Ground state of a quantum tree with five Dirichlet ends

The wires are AB, AC, CE, EH, AO of length 2; EG, FI, BO, FO of length 3; BD, CF, GJ, IK, GO, IO of length 6. On each, the Hamiltonian is −d²/dx². At an end marked O, ψ = 0. At the vertices A to K, ψ is continuous and its outgoing slopes add up to zero. Bound the lowest level λ₁.

Bounds are rounded outwards (lower ones down, upper ones up), and the tabulated energies are rounded up. Gaps come from the printed bounds.

The total length is 58, and cutting BD, EH, GJ or IK would isolate a part from O, so rearrangement onto an interval with one free end gives λ₁ ≥ π²/13456 ≥ 0.000733.

The torsion function w solves −w″ = 1. Its vertex values, named after the vertices, obey Σ(own − neighbour's)/ℓ = Σℓ/2, summed over a vertex's wires, of lengths ℓ:

3A − B − C = 6
−3A + 6B − D = 33
−3A + 7C − 3E − F = 30
−B + D = 18
−3C + 8E − 2G − 3H = 21
−C + 5F − 2I = 36
−2E + 4G − J = 45
−E + H = 2
−2F + 4I − K = 45
−G + J = 18
−I + K = 18

So (A, B, C, D, E, F, G, H, I, J, K) = (3244, 3303, 5631, 5697, 7110, 4365, 7533, 7376, 5703, 9927, 8097)/133.

wire | ℓ | w, with x from the first end | maximum | ∫w | ∫w²
AB | 2 | 3244/133 + 325x/266 − x²/2 | 25.14 at x = 325/266 | 49.9 | 1245
AC | 2 | 3244/133 + 379x/38 − x²/2 | 42.34 at C | 67.4 | 2325
BD | 6 | 3303/133 + 6x − x²/2 | 42.83 at D | 221.0 | 8314
CE | 2 | 5631/133 + 1745x/266 − x²/2 | 53.46 at E | 96.5 | 4673
CF | 6 | 5631/133 + 188x/133 − x²/2 | 43.34 at x = 188/133 | 4626/19 | 9936
EG | 3 | 7110/133 + 681x/266 − x²/2 | 56.74 at x = 681/266 | 167.4 | 9343
EH | 2 | 7110/133 + 2x − x²/2 | 55.46 at H | 109.6 | 6005
FI | 3 | 4365/133 + 1291x/266 − x²/2 | 42.88 at I | 115.8 | 4495
GJ | 6 | 7533/133 + 6x − x²/2 | 74.64 at J | 411.8 | 28441
IK | 6 | 5703/133 + 6x − x²/2 | 60.88 at K | 329.3 | 18243
AO | 2 | 3244/133 − 1489x/133 − x²/2 | 24.39 at A | 25.1 | 413
BO | 3 | 3303/133 − 1803x/266 − x²/2 | 24.83 at B | 39.5 | 675
FO | 3 | 4365/133 − 2511x/266 − x²/2 | 32.82 at F | 51.5 | 1153
GO | 6 | 7533/133 − 1713x/266 − x²/2 | 56.64 at G | 187.9 | 7500
IO | 6 | 5703/133 − 1103x/266 − x²/2 | 42.88 at I | 146.6 | 4514

For a positive function, the least value of −w″/w is a lower bound (Barta), so λ₁ ≥ 1/max w ≥ 0.01339. As a trial state, w gives λ₁ ≤ ∫w/∫w² ≈ 2263/107275, at most 0.02110.

Grounding one more vertex (ψ = 0 there) gives a lowest level of at most λ₂. The new torsion function peaks at 3069/47 for A, 141/2 for B, 585/11 for C, 73.12 for D, 55.56 for E, 2007/29 for F, 57.52 for G, 57.58 for H, 71.62 for I, 59.30 for J and 73.28 for K. With C grounded it has A = 27/4, B = 57/4, D = 129/4, E = 207/11, F = 234/11, G = 369/11, H = 229/11, I = 387/11, J = 567/11, K = 585/11 and peaks at K, so Barta gives λ₂ ≥ 0.0188.

With more digits, the energy of w is 2262.721/107275.5 ≈ 0.0210926, and its variance is 58/107275.5 − 0.0210926² ≈ 9.577×10⁻⁵. Temple's inequality needs λ₂ above that energy, so 0.0188 is of no use with w. Each further step solves −v″ = w and replaces w by v. The table gives its energy and variance, and Temple's bound both with λ₂ ≥ 0.0188 and with λ₂ ≥ 0.0269, which an exact count of levels proves.

step | upper | variance | lower, with 0.0188 | with 0.0269 | smaller gap/upper | time so far
1 | 0.021093 | 9.577×10⁻⁵ | no bound | 0.00460 | 78% | 1 ms
2 | 0.020093 | 5.89×10⁻⁶ | no bound | 0.01922 | 4.3% | 4 ms
3 | 0.019844 | 1.8×10⁻⁶ | no bound | 0.01958 | 1.3% | 7 ms
4 | 0.01975 | 7.4×10⁻⁷ | no bound | 0.01964 | 0.56% | 9 ms

With the bound on λ₂ at 1.36 times the last energy, this converges slowly. On a wire of length ℓ, a solution of energy k² is fixed by its end values, which allows an exact count. The number of levels below k² is Σ⌊kℓ/π⌋ plus the number of negative Gaussian pivots of the vertex matrix with diagonal Σ cot kℓ and off-diagonals −1/sin kℓ.

Here every kℓ is below π, so only the pivots count.

k | pivots, A to K | count
0.1402 | 10.4, 5.35, 6.29, 0.542, 7.04, 4.98, 3.16, 1.07, 2.75, 0.035, 0.0038 | 0
0.1403 | 10.4, 5.34, 6.29, 0.541, 7.04, 4.98, 3.15, 1.07, 2.75, 0.033, −0.010 | 1

The count alone gives 0.019656 ≤ λ₁ ≤ 0.019685.